The lowest band of a two-dimensional electron in a reversing magnetic field

H = −∂²/∂x² + (−i∂/∂y − A(x))² acts in the continuum plane. The field B = A′ is −1 for x < 0, 0.5 for 0 < x < 1.5 and 1 for x > 1.5, and A(0) = 0. Enclose E, the bottom of the spectrum.

Bounds are rounded outwards (lower ones down, upper ones up), and the least values of G and the parabolas' minima are rounded down. Gaps come from the printed numbers.

Here A = −x, ½x and x − 0.75 in turn. For ψ = e^(iky)f(x), the potential for f is (A − k)², with lowest level E(k). The commutator of the two velocities gives H ≥ B ≥ −1. Dropping the field altogether gives 0.

From above, take f = 35 + 4x − 4x² on −2.5 < x < 3.5, and 0 elsewhere.
x | ∫f² | ∫f′² | ∫Af² | ∫A²f²
−2.5 to 0 | 2875/2 | 1720/3 | 25625/24 | 199375/168
0 to 1.5 | 18393/10 | 24 | 53631/80 | 366759/1120
1.5 to 3.5 | 4352/5 | 1664/3 | 17216/15 | 174416/105
The best k is ⟨A⟩ ≈ 0.69585, with energy 0.2778 + 0.7657 − 0.4842, so E ≤ 0.560.

At k = 0.6, for any continuous F, expanding ∫(f′ + Ff)² ≥ 0 bounds E(k) by the least of G = F′ − F² + (A − 0.6)².
x | F | G | least
below −1.5 | 0.23 + 0.9x | 1.2071 + 0.786x + 0.19x² | 0.394
−1.5 to −1.25 | 0.14 + 0.84x | 1.1804 + 0.9648x + 0.2944x² | 0.395
−1.25 to −1 | 0.09 + 0.8x | 1.1519 + 1.056x + 0.36x² | 0.394
−1 to −0.75 | 0.05 + 0.76x | 1.1175 + 1.124x + 0.4224x² | 0.415
−0.75 to −0.5 | −0.04 + 0.64x | 0.9984 + 1.2512x + 0.5904x² | 0.392
−0.5 to −0.25 | −0.1 + 0.52x | 0.87 + 1.304x + 0.7296x² | 0.400
−0.25 to 0 | −0.14 + 0.36x | 0.7004 + 1.3008x + 0.8704x² | 0.429
0 to 0.25 | −0.14 + 0.2x | 0.5404 − 0.544x + 0.21x² | 0.417
0.25 to 0.5 | −0.16 + 0.28x | 0.6144 − 0.5104x + 0.1716x² | 0.402
0.5 to 0.75 | −0.2 + 0.36x | 0.68 − 0.456x + 0.1204x² | 0.405
0.75 to 1 | −0.26 + 0.44x | 0.7324 − 0.3712x + 0.0564x² | 0.417
1 to 1.25 | −0.3 + 0.48x | 0.75 − 0.312x + 0.0196x² | 0.390
1.25 to 1.5 | −0.45 + 0.6x | 0.7575 − 0.06x − 0.11x² | 0.420
1.5 to 1.75 | −0.45 + 0.6x | 2.22 − 2.16x + 0.64x² | 0.397
1.75 to 2 | −0.45 + 0.6x | 2.22 − 2.16x + 0.64x² | 0.400
above 2 | −1.05 + 0.9x | 1.62 − 0.81x + 0.19x² | 0.756
So E(0.6) ≥ 0.390, against an uncertified estimate of 0.476.

Outside −2.5 ≤ k ≤ 3.25, |A − k| ≥ 2.5 for 0 ≤ x ≤ 1.5. Any zero of A − k then has 2.5 magnetic lengths of uniform field on each side. Cut out with Neumann ends, that oscillator starts above 0.98|B|, and the potential is higher everywhere else, so E(k) ≥ 0.98. In between, E(k) − k² is a minimum of functions linear in k, so it's concave and lies above its chords. Fine step potentials bound E(k) at each node:
k | E(k) ≥ | parabola below E back to the last node (rounded) | its minimum
−2.5 | 8.708 | – | –
0.3 | 0.530 | k² − 0.7207k + 0.6562 | 0.530 at 0.3
0.54 | 0.476 | k² − 1.0650k + 0.7595 | 0.475 at 0.53
0.6 | 0.476 | k² − 1.1400k + 0.8000 | 0.475 at 0.570
0.7 | 0.485 | k² − 1.2100k + 0.8420 | 0.475 at 0.61
1 | 0.580 | k² − 1.3833k + 0.9633 | 0.485 at 0.7
2 | 0.966 | k² − 2.6140k + 2.1940 | 0.485 at 1.31
3.25 | 0.999 | k² − 5.2236k + 7.4132 | 0.591 at 2.61
The weakest stretch, 0.54 to 0.6, gives E ≥ 0.475.

Finite elements at k = 0.577 give E ≤ 0.475884. Adding nodes where the bound is weakest, with each E(k) bounded to five places:
nodes | weakest k | lower | gap/max abs(B) | seconds
2 | 1.05 | −3.9 | 4.4 | 0.8
4 | 0.41 | 0.23 | 0.25 | 1
7 | 0.54 | 0.4727 | 0.0032 | 2
10 | 0.58 | 0.475837 | 4.7e-5 | 3
With 10 nodes, the parabolas stay above the unrounded upper bound outside [0.54, 0.6], so any minimizing k lies there.

At k = 0.577, ⟨x⟩ ≈ 0.41, ⟨(A − k)²⟩ ≈ 0.206 and E″ ≈ 1.3, and the regions hold 0.34716, 0.51438 and 0.13846 of the state (uncertified). The band dips at least 0.524 below the bulk Landau level 1.